A metal ion with 11 nuclei, in a field

An electron spin 1/2 has H = 500 Sᶻ + Σ A S·I (model values, MHz) with 1 × ⁵¹V (I = 7/2, A = 60), 4 × ¹⁹F (I = 1/2, A = 2) and 6 × ¹⁴N (I = 1, A = −40). Bound the lowest energy E at M = Sᶻ + Σ Iᶻ = −5, 0 and 8.

Bounds are rounded outwards (lower ones down, upper ones up), and the pieces' minima and the coefficients in Hψ/ψ are rounded down. Gains and percentages come from the printed bounds.

A star of bonds has no sign problem, so by Perron–Frobenius each group's total spin K is maximal in the lowest state, K = (7/2, 2, 6). Give each a piece A S·K + βSᶻ − μm, with m = Sᶻ + Kᶻ. These sum to H − μM if Σβ = 500 + 2μ, and then E ≥ μM + the sum of their minima. Their lower Breit–Rabi levels are −A/4 − μm − ½√(A²(K+½)² + 2Aβm + β²), or AK/2 ± β/2 − μm in the stretched states m = ±(K+½). With μ = 0, β = (486, 14, 0) gives E ≥ −357.329 − 9.233 − 120.000 = −486.562 at every M.

Barta's bound is E ≥ min Hψ/ψ for any ψ > 0, with the off-diagonal elements made negative. View a group as 2K qubits with n up, and take ψ = Π zⁿ. To the diagonal energy, flip-flops add −Σ|A|z(2K − n)/2 with the electron up, and −Σ|A|n/(2z) with it down.

M = −5. The basis state Sᶻ = −1/2, Kᶻ = (7/2, −2, −6) gives E ≤ −(500 + 60×7/2 − 2×2 + 40×6)/2 = −473. With μ = −23.5 the minima are:
  A = 60, β = 625, at m = 3: −15 + 70.5 − ½√(240² + 225000 + 625²) ≥ −354.752
  A = 2, β = −19, at m = −5/2 (stretched): 2 + 9.5 − 58.75 ≥ −47.250
  A = −40, β = −153, at m = −13/2 (stretched): −120 + 76.5 − 152.75 ≥ −196.250
So E ≥ −354.752 − 47.250 − 196.250 + 117.5 = −480.752. With z = (3.07, 0.0258, 0.335), Hψ/ψ is at least:
  electron up, Σn = 6: −462.204 + 122.1n₁ + 1.025n₂ − 13.3n₃, least at (0, 0, 6): −542.004
  electron down, Σn = 7: −263 − 39.772n₁ − 39.76n₂ − 39.702n₃, least at (7, 0, 0): −541.404
So E ≥ −542.004 by Barta. Diagonalizing 55 states certifies [−480.7397, −480.7396], with ⟨Kᶻ⟩ ≈ (3.47, −2.00, −5.98).

M = 0. The basis state Sᶻ = −1/2, Kᶻ = (7/2, 2, −5) gives E ≤ −(500 + 60×7/2 + 2×2 + 40×5)/2 = −457. With μ = 9 the minima are:
  A = 60, β = 306, at m = 3: −15 − 27 − ½√(240² + 110160 + 306²) ≥ −297.635
  A = 2, β = 9, at m = 3/2: −0.5 − 13.5 − ½√(5² + 54 + 9²) ≥ −20.325
  A = −40, β = 203, at m = −11/2: 10 + 49.5 − ½√(260² + 89320 + 203²) ≥ −163.059
So E ≥ −297.635 − 20.325 − 163.059 = −481.019. With z = (2.6, 5.2, 1.3), Hψ/ψ is at least:
  electron up, Σn = 11: −615.8 + 108n₁ + 6.2n₂ + 6n₃, least at (0, 0, 11): −549.8
  electron down, Σn = 12: −263 − 41.539n₁ − 1.193n₂ + 4.615n₃, least at (7, 4, 1): −553.93
So E ≥ −553.93 by Barta. Diagonalizing 80 states certifies [−470.850, −470.849], with ⟨Kᶻ⟩ ≈ (3.44, 2.00, −4.96).

M = 8. The basis state Sᶻ = −1/2, Kᶻ = (7/2, 2, 3) gives E ≤ −(500 + 60×7/2 + 2×2 − 40×3)/2 = −297. With μ = 22 the minima are:
  A = 60, β = 61, at m = 3: −15 − 66 − ½√(240² + 21960 + 61²) ≥ −225.293
  A = 2, β = 18, at m = 3/2: −0.5 − 33 − ½√(5² + 108 + 18²) ≥ −44.189
  A = −40, β = 465, at m = 5/2: 10 − 55 − ½√(260² − 93000 + 465²) ≥ −263.418
So E ≥ −225.293 − 44.189 − 263.418 + 176 = −356.9. With z = (4.06, 151, 8.58), Hψ/ψ is at least:
  electron up, Σn = 19: −3252.8 + 151.8n₁ + 152n₂ + 151.6n₃, least at (7, 0, 12): −371
  electron down, Σn = 20: −263 − 37.39n₁ − 1.007n₂ + 17.668n₃, least at (7, 4, 9): −369.746
So E ≥ −371 by Barta. Diagonalizing 25 states certifies [−334.312, −334.311], with ⟨Kᶻ⟩ ≈ (3.36, 2.00, 3.07).

Each bound's distance from the upper end of E's enclosure, relative to that end's gain below the basis state. The last two bounds optimize a log ψ that is quadratic in the n's:
M | gain | pieces | Barta | quadratic, lower | quadratic, upper
−5 | 7.7396 | 0.16% | 792% | −480.7441 (0.058%) | −480.7386 (0.013%)
0 | 13.849 | 73% | 600% | −478.16 (53%) | −470.794 (0.40%)
8 | 37.311 | 61% | 98.3% | −338.38 (11%) | −334.253 (0.16%)